How low can the lattice energy of rigid-ion Na₂CaF₄ be, over all crystal structures?

Ions are modelled as classical hard spheres with central point charges: Na⁺ of radius 1 Å, Ca²⁺ of radius 1 Å and F⁻ of radius 1.35 Å. Two ions that don't overlap have the energy Z_i Z_j/r, with r in Å, so the unit is e²/(4πε₀ Å), about 14.4 eV. The radii only define a model, which needn't reproduce a real compound. Bound E₀, the infimum of the Ewald energy per formula unit over all periodic arrangements with the composition Na₂CaF₄, at any density and with any cell.

Bounds are rounded outwards (lower ones down, upper ones up), and the separate crystals' energies up. Gaps come from the printed bounds, as does the final percentage saved, which is rounded up.

Onsager spreads each charge over its ion's surface. By Newton's theorem no pair energy changes, and the total with the self-energies Z²/(2R) is a nonnegative field energy. So E₀ ≥ −(2/1 + 4/1 + 4/1.35)/2 ≈ −(2 + 4 + 2.963)/2 ≥ −4.482. Shells of like sign may overlap, since that only lowers their repulsion. So the cations' shells can grow by δ if the anions' shrink by δ. The best δ solves 2/(1 + δ)² + 4/(1 + δ)² = 4/(1.35 − δ)², and δ = 0.29 gives E₀ ≥ −(2/1.29 + 4/1.29 + 4/1.06)/2 ≈ −(1.5504 + 3.1008 + 3.7736)/2 ≥ −4.213.

The contact distances are Na–Na 2, Na–Ca 2, Na–F 2.35, Ca–Ca 2, Ca–F 2.35, F–F 2.7, and the radius ratios are 0.74 and 0.74. Each structure type (or its antitype) below has its free parameters tuned within a range and is shrunk until ions touch. Only the nearest shells are listed.
type | F around Na | F around Ca | touching, to 0.5% | volume (Å³) | E, at most
spinel | 6 at 2.36, 2 at 4.08 | 4 at 2.35, 12 at 4.15 | Ca–F | 121 | −3.356
K₂NiF₄ (c/a = 2.81) | 1 at 2.35, 4 at 3.02 | 6 at 2.35, 16 at 5.25 | Na–F, Ca–F | 146 | −3.283
The first is Fd-3m (origin choice 1) with a = 9.903, Ca at (0, 0, 0), Na at (5/8, 5/8, 5/8), F at (0.387, 0.387, 0.387). Separate crystals, 2 NaF (CsCl type, −0.750 each) + CaF₂ (fluorite type, −2.144), give −3.644, which is lower.
The spinel type lies 0.857 above the better smearing bound. No shells overlap in it, so all of that is field energy.

More generally, replace each pair energy by a smooth h_ij(r) that is no larger beyond contact. If the matrix of Fourier transforms ĥ_ij(k) is positive semidefinite, the sum of h over all pairs and self-pairs is a sum of squares over k, so E₀ ≥ −[2h_NaNa(0) + h_CaCa(0) + 4h_FF(0)]/2. A semidefinite program takes h_ij as a Gaussian-smoothed pair energy plus a polynomial in r² times a Gaussian, and interval arithmetic verifies it. Its dual is the relaxed optimum, a set of neighbour shells (uncertified, and counted only above 0.02 neighbours) that no crystal need have. Gaps are relative to the best lattice energy found.
method | F touching Na | F touching Ca | h_NaNa(0), h_CaCa(0), h_FF(0) | lower bound | gap | seconds (per Gaussian width)
ionic radii | – | – | 1.000, 4.000, 0.741 | −4.482 | 23% | –
shifted radii | – | – | 0.7752, 3.1008, 0.9434 | −4.213 | 16% | –
degree 3 | 6.84 | 13.7 | 0.72347, 2.89385, 0.82983 | −3.831 | 5.1% | 0.4
degree 7 | 6.1 | 12.2 | 0.700, 2.800, 0.834 | −3.768 | 3.4% | 0.8
degree 15 | 6.05 | 12.1 | 0.698, 2.791, 0.834 | −3.762 | 3.2% | 1.7
degree 23 | 6.05 | 12.1 | 0.697, 2.789, 0.835 | −3.762 | 3.2% | 4.2
So −3.762 ≤ E₀ ≤ −3.644.

nearest shells | relaxed optimum | spinel type
Na around Na | 8.18 at 3.32, 6.51 at 4.69 | 6 at 3.50, 12 at 6.06
Ca around Na | 1.53 at 3.32, 1.3 at 4.69 | 6 at 4.11, 8 at 6.43
F around Na | 6.05 at 2.35, 16.9 at 4.48 | 6 at 2.36, 2 at 4.08
Ca around Ca | 9.71 at 3.32, 7.81 at 4.69 | 4 at 4.29, 12 at 7.00
F around Ca | 12.1 at 2.35, 33.7 at 4.48 | 4 at 2.35, 12 at 4.15
F around F | 9.49 at 2.79, 17.7 at 4.26 | 3 at 3.17, 6 at 3.51
Without the hard cores between like charges, the bound falls to −3.764, but only because verifying it took a wider margin.

So forming Na₂CaF₄ from the separate crystals above can save at most 3.3% of their lattice energy.